23 + 6 unequal charges on the sphere S³ with the Coulomb repulsion 1/r

29 classical particles lie on the unit sphere in ℝ⁴: 23 of kind A with charge q = 1 and 6 of kind B with charge q = 10. A pair at chord distance r has the energy qq′ times 1/r. Enclose the lowest total energy E₀.

Bounds are rounded outwards (lower ones down, upper ones up). Unless stated otherwise, gaps come from the printed bounds.

With t = x·y = 1 − r²/2, two unit charges have f(t) = 1/(2 − 2t)^(1/2). The zonal polynomials of S³ are P₁ = t, P₂ = (4t² − 1)/3, P₃ = 2t³ − t, P₄ = (16t⁴ − 12t² + 1)/5, … By the addition theorem, Σ_ij z_i z_j P_k(t_ij) ≥ 0 for any weights z.

First take z = q. Then any h = Σ c_k P_k ≤ f with c₁, c₂, … ≥ 0 gives E₀ ≥ [6889c₀ − 623h(1)]/2, as Σq = 83 and Σq² = 623. That is the Delsarte–Yudin problem for M = 6889/623 ≈ 11.058 equal particles. If their low multipoles vanished, a particle's partners would have Σ t^j = M⟨t^j⟩ − 1, with the uniform average ⟨t^j⟩, that is −1, 1.7644, −1, 0.3822, … The best h of degree m touches f at the nodes t of their Gauss or Radau rule, with weights w, and proves 311.5 Σ w f. The table uses the unrounded t and w.
m | t (w) | f(t) | lower bound
1 | −0.099 (10.06) | 0.6744 | 2112
2 | −1 (1.7), 0.084 (8.35) | 0.5000, 0.7390 | 2188.2
3 | −0.681 (3.31), 0.185 (6.75) | 0.5454, 0.7835 | 2209.3

A single h touches f at the same t for all pairs, whatever their charges. Instead give pairs of the kinds a and b their own h_ab = c_ab + Σ G_k[a, b] P_k ≤ f. If the matrices G_k are positive semidefinite, each multipole term T_k = ½ Σ_ij q_i q_j G_k[a_i, a_j] P_k(t_ij) is nonnegative, and E is a constant plus Σ_pairs qq′(f − h_ab) + Σ T_k. A certificate of degree 4, checked in interval arithmetic, is
h_AA = 0.80099 + 0.5579 P₁ + 0.4118 P₂ + 0.2963 P₃ + 0.1413 P₄
h_AB = 0.78585 + 0.4638 P₁ + 0.2566 P₂ + 0.1028 P₃ + 0.0139 P₄
h_BB = 0.76006 + 0.3857 P₁ + 0.1599 P₂ + 0.0357 P₃ + 0.0014 P₄
The G_k pass an exact positivity test, with determinants 7.2×10⁻⁵, 3.3×10⁻⁶, 1.0×10⁻⁵, 4.6×10⁻⁶. The constant is qq′c_ab for each pair, less ½q² Σ_k G_k[a, a] for each particle:
E₀ ≥ 253 × 0.80099 + 1380 × 0.78585 + 1500 × 0.76006 − 11.5 × 1.4073 − 300 × 0.5827 = 2236.21952.

Semidefinite programs give the best certificates. The middle columns are the dual optimum's nearest shell with at least 0.05 partners, as t (partners), and are uncertified.
degree | A around A | A around B | B around B | lower bound | seconds
1 | 0.065 (22) | −0.048 (23) | −0.174 (5) | 2117 | 0.05
2 | 0.342 (19.53) | 0.165 (17.74) | −0.053 (4.51) | 2197.3 | 0.08
4 | 0.676 (9.23) | 0.311 (13.86) | −0.038 (4.28) | 2236.30 | 0.1
5 | 0.717 (6.68) | 0.35 (13.45) | −0.04 (4.1) | 2240.77 | 0.1
6 | 0.739 (6) | 0.383 (11.68) | −0.037 (4.16) | 2243.49 | 0.2
10 | 0.756 (4.38) | 0.401 (12.12) | −0.044 (3.85) | 2244.58 | 0.5
18 | 0.756 (4.38) | 0.401 (12.13) | −0.044 (3.85) | 2244.58 | 0.9

The best of 800 numerical descents has its nearest pairs in these ranges (up to four in a row).
pairs | t (partners) | energy of all such pairs
A around A | 0.79 to 0.75 (4.87), 0.6 (1.04), 0.53 to 0.5 (1.3), 0.33 (2.09) | 217.71
A around B | 0.43 to 0.4 (9), 0.06 (1), −0.05 (4), −0.3 (4) | 1027.51
B around B | 0.004 (4), −0.99 (1) | 1000.47
So 2244.58 ≤ E₀ ≤ 2245.69. Relative to the correlation energy (the 413.7 saved over random positions), the gap is 8.8% with a single h of degree 3, and with matrices 31% at degree 1, 12% at 2, 2.3% at 4, 1.2% at 5, 0.53% at 6, 0.27% at 10 and 0.27% at 18.

From unrounded values, the last gap comes from T₆ (23%), f − h on AB pairs (17%), T₈ (16%), f − h on AA pairs (11%) and other terms, each no larger (33% in all). In the degree-18 certificate, the top eigenvectors of G₁, G₂, …, times the charges, weight a B 7.94, 5.57, 2.9, 0.45, −1.28, −1.9, −1.21, 0.68 times as much as an A, against the charge ratio 10.